Free energy of the repulsive lattice gas on the stacked Lieb lattice with two types of bond

The infinite stacked Lieb lattice has sites A, B and C in each cell (x,y,z). With a bare letter meaning cell 0, the bonds of type 1 are the translates of A–B, A–B(−1,0,0), A–C, A–C(0,−1,0), B–B(0,0,1) and C–C(0,0,1); those of type 2 are the translates of A–A(0,0,1). Each site holds n = 0 or 1 particles. The Boltzmann weight has a factor (2/5)^(nᵢnⱼ) for each bond of type 1, (1/4)^(nᵢnⱼ) for each bond of type 2 and (1/2)^nᵢ for each site. Z sums these weights on a box of N sites with free boundaries. Bound p = lim (ln Z)/N, which is −βf per site.

Bounds are rounded outwards (lower ones down, upper ones up). Gaps and percentages come from the printed numbers.

Give the states 0, 1 independent probabilities (6/7, 1/7) on A; (4/5, 1/5) on B and C. By Gibbs–Bogoliubov, p is at least any state's entropy plus its mean log weight, here 0.47031 + 0.06476 ln(2/5) + (1/147) ln(1/4) + (19/105) ln(1/2), so p ≥ 0.2761.

Order the sites by z, then y, then x, then letter, and write the weight as a product of one factor W per site, which depends on that site and on a few earlier ones, its shield. Summing over the last site turns its W into a number R(shield), and so on backwards, so each site multiplies Z by between min R and max R. Moving a positive factor from some sites in one W to their translates in another leaves p unchanged, and can make R more even. Each site is numbered 0, and its shield 1, 2, … is the first k of its list, but always includes those before the semicolon, with which it interacts.
A: B(−1,0,0), C(0,−1,0), A(0,0,−1); C(0,0,−1), B(0,0,−1), A(0,1,−1), A(1,0,−1), C(1,−1,0), A(−1,0,0), A(0,−1,0), B(0,1,−1), C(1,0,−1)
B: A, B(0,0,−1); A(1,0,−1), C(1,−1,0), C(1,0,−1), B(1,0,−1), A(1,1,−1), A(2,0,−1), C(2,−1,0), C(0,−1,0), B(−1,0,0), A(1,−1,0)
C: A, C(0,0,−1); A(0,1,−1), B(0,1,−1), C(0,1,−1), B(−1,1,−1), A(1,1,−1), A(0,2,−1), C(−1,0,0), A(−1,1,−1), B, B(−1,0,0)

With nothing moved, only the sites that interact with site 0 matter.
A: W = (2/5)^(n₀n₁ + n₀n₂) · (1/4)^(n₀n₃) · (1/2)^n₀, so R(000) = 1 + 1/2 = 3/2, R(001) = 1 + 1/8 = 9/8, R(010) = R(100) = 1 + 1/5 = 6/5, R(011) = R(101) = 1 + 1/20 = 21/20, R(110) = 1 + 2/25 = 27/25, R(111) = 1 + 1/50 = 51/50.
B: W = (2/5)^(n₀n₁ + n₀n₂) · (1/2)^n₀, so R(00) = 1 + 1/2 = 3/2, R(01) = R(10) = 1 + 1/5 = 6/5, R(11) = 1 + 2/25 = 27/25.
C: W = (2/5)^(n₀n₁ + n₀n₂) · (1/2)^n₀, so R(00) = 1 + 1/2 = 3/2, R(01) = R(10) = 1 + 1/5 = 6/5, R(11) = 1 + 2/25 = 27/25.
Hence 51/50 × 27/25 × 27/25 ≤ e^(3p) ≤ 3/2 × 3/2 × 3/2, and 0.057 ≤ p ≤ 0.406.

At k = 2, move factors from 3 of A to 0 of A; 1 of A to 0 of B; 2 of A to 0 of C; 1 of B to 0 of A; 2 of B to 0 of B; 1 of C to 0 of A and 2 of C to 0 of C.
A: W = (2/5)^(n₀n₁ + n₀n₂) · (1/4)^(n₀n₃) · (1/2)^n₀ · (15/17)^(n₀ − n₃) · (13/12)^(n₁ + n₂) · (20/23)^(2n₀), so R(000) = 1 + 0.334 = 1.334, R(001) = 1.133 + 0.095 = 1.228, R(010) = R(100) = 1.083 + 0.145 = 1.228, R(011) = R(101) = 1.228 + 0.041 = 1.269, R(110) = 1.1736 + 0.0626 ≈ 1.236, R(111) = 1.330 + 0.018 = 1.348.
B: W = (2/5)^(n₀n₁ + n₀n₂) · (1/2)^n₀ · (12/13)^n₀ · (23/20)^(−n₀ + n₁ + n₂), so R(00) = 1 + 0.401 = 1.401, R(01) = R(10) = 1.150 + 0.185 = 1.335, R(11) = 1.3225 + 0.0849 ≈ 1.407.
C: W = (2/5)^(n₀n₁ + n₀n₂) · (1/2)^n₀ · (12/13)^n₀ · (23/20)^(−n₀ + n₁ + n₂), so R(00) = 1 + 0.401 = 1.401, R(01) = R(10) = 1.150 + 0.185 = 1.335, R(11) = 1.3225 + 0.0849 ≈ 1.407.
Hence, rounding outwards, 1.227 × 1.334 × 1.334 ≤ e^(3p) ≤ 1.348 × 1.408 × 1.408, and 0.260 ≤ p ≤ 0.328.

Next, arbitrary moved factors are optimized for each side separately, the lower one by a local search. The upper bound is then the Markov entropy decomposition, which replaces the entropy per site by that of a site given its shield. Gaps are relative to Δ = p + 0.2271, the gain over uniformly random states, which is 0.526 at the midpoint of the best bounds.
k | shield states | p ≥ | p ≤ | gap/Δ | time
2 | 16 | 0.292 | 0.322 | 5.7% | 0.09 s
3 | 24 | 0.293 | 0.312 | 3.6% | 0.09 s
4 | 48 | 0.2948 | 0.3035 | 1.7% | 0.1 s
5 | 96 | 0.2960 | 0.2995 | 0.67% | 0.2 s
6 | 192 | 0.2976 | 0.2993 | 0.32% | 0.3 s
8 | 768 | 0.2981 | 0.2992 | 0.21% | 0.7 s
10 | 3,072 | 0.29819 | 0.29889 | 0.13% | 7 s
12 | 12,288 | 0.29827 | 0.29868 | 0.078% | 36 s

Adding B(0,0,−1) for A, C(1,0,−1) for B and C(0,1,−1) for C at k = 5 divides the gap by 2.5, while adding A(1,0,−1) for B and A(0,1,−1) for C at k = 3 removes 37% of it. The Bethe approximation, 0.29811, lies 0.030% of Δ below the best lower bound. At k = 6, the upper bound is 0.406 with nothing moved, 0.3213 with one-site factors, 0.2997 with pairs and 0.2993 with triples, as with all factors.

The local distribution that attains the k = 12 upper bound has, uncertified, ⟨nᵢnⱼ⟩ = 0.021 on type 1, ⟨nᵢnⱼ⟩ = 0.009 on type 2 and ⟨nᵢ⟩ = 0.204, against 0.032, 0.020 and 0.181 in the product state. With the weight (1/2)^(nᵢ) changed to w^(nᵢ), the bounds on p are these.
w | product state ≥ | k = 6 ≥ | k = 6 ≤
1/5 | 0.142 | 0.15161 | 0.15189
1/3 | 0.208 | 0.22371 | 0.22450
2/5 | 0.237 | 0.2550 | 0.2562
1/2 | 0.276 | 0.2976 | 0.2993
3/5 | 0.311 | 0.3360 | 0.3383
2/3 | 0.333 | 0.3598 | 0.3625
4/5 | 0.374 | 0.4036 | 0.4071